Quantum Max Cut on a graph with 7 vertices and 10 edges

On 7 qubits, hᵢⱼ = (1 − SWAPᵢⱼ)/2 projects on a singlet. Bound the top eigenvalue λ of Σ hᵢⱼ over the 10 edges 1–2, 1–4, 2–3, 3–4, 3–5, 3–6, 4–5, 5–6, 5–7, 6–7.

Bounds are rounded outwards (lower ones down, upper ones up). Percentages come from the printed bounds, and the share of λ that the matching achieves is rounded down.

Any state's score bounds λ from below. A maximum cut, {1,3,5,7} | {2,4,6}, misses 3–5, 5–7, and scores 8/2 as a product state. Singlets on the matching 1–4, 3–6, 5–7 leave 1/4 on the other edges, and score 3 + 7/4 = 4.75.

From above, a star of d edges has Σh ≤ (d+1)/2, so the positive parts of 2⟨h⟩ − 1 form a fractional matching. Its dual, yᵢ + yⱼ ≥ 1 with y = 1/2 on every vertex, gives λ ≤ (10 + 3.5)/2 = 6.75.

Squares of Hermitian operators are nonnegative, and expand by h² = h and {hᵢⱼ, hᵢₖ} = (hᵢⱼ + hᵢₖ − hⱼₖ)/2.
  (3 − 2(h₁₂ + h₁₄))² = 9 − 6(h₁₂ + h₁₄) − 2h₂₄, weight 1
  (3 − 2(h₂₃ + h₃₆))² = 9 − 6(h₂₃ + h₃₆) − 2h₂₆, weight 1
  (3 − 2(h₃₄ + h₃₅ + h₄₅))² = 9 − 6(h₃₄ + h₃₅ + h₄₅), weight 1
  (3 − 2(h₅₆ + h₅₇ + h₆₇))² = 9 − 6(h₅₆ + h₅₇ + h₆₇), weight 1
The weighted sum is ≥ 0, with constant 9 + 9 + 9 + 9 = 36. Dropping non-edges, each coefficient of −h should reach 6:
  1–2: 6
  1–4: 6
  2–3: 6
  3–4: 6
  3–5: 6
  3–6: 6
  4–5: 6
  5–6: 6
  5–7: 6
  6–7: 6
So λ ≤ 36/6 = 6.

Diagonalization certifies 5.55870 ≤ λ ≤ 5.55871. Measured from the lower end, the stars are 21% off and these squares 7.9%. At level k of a hierarchy, a semidefinite program finds the best sum of squares of degree-k polynomials in Paulis or swaps:
  Pauli level 1 (21 moments): λ ≤ 7.5821, 36% off
  swap level 1 (126 moments): λ ≤ 5.6807, 2.2% off
  Pauli level 2 (126 moments): λ ≤ 5.6217, 1.1% off
  swap level 2 (231 moments, 1 s): λ ≤ 5.55871, <0.001% off

Uncertified ⟨h⟩ at swap level 1 (in brackets, the top eigenstate): 0.77 (0.75) on 1–2, 0.68 (0.72) on 1–4, 0.64 (0.59) on 2–3, 0.48 (0.53) on 3–4, 0.33 (0.37) on 3–5, 0.71 (0.73) on 3–6, 0.59 (0.40) on 4–5, 0.23 (0.25) on 5–6, 0.69 (0.91) on 5–7, 0.57 (0.32) on 6–7. The relaxation puts 7.679 on the 21 pairs within {1…7}, where a total spin ≥ 1/2 allows (7 − 1)(7 + 3)/8 = 7.5. That constraint alone gives 5.6318, closing 40% of the gap.

Total spin 7/2 scores 0. For each lower total spin S, the top eigenvalue, and its bound from swap level 1 with ⟨hS²⟩ = S(S+1)⟨h⟩ imposed:
  S = 5/2, irrep [6,1], dimension 7 − 1 = 6: x/2 ≈ 2.707, where x² − 8x + 14 = 0; bound 2.708
  S = 3/2, irrep [5,2], dimension 21 − 7 = 14: 4.485; bound 4.565
  S = 1/2, irrep [4,3], dimension 35 − 21 = 14: 5.559; bound 5.617
Only S = 1/2 has a bound reaching λ.

By the printed squares alone, the matching achieves 4.75/6 ≥ 79.1% of λ.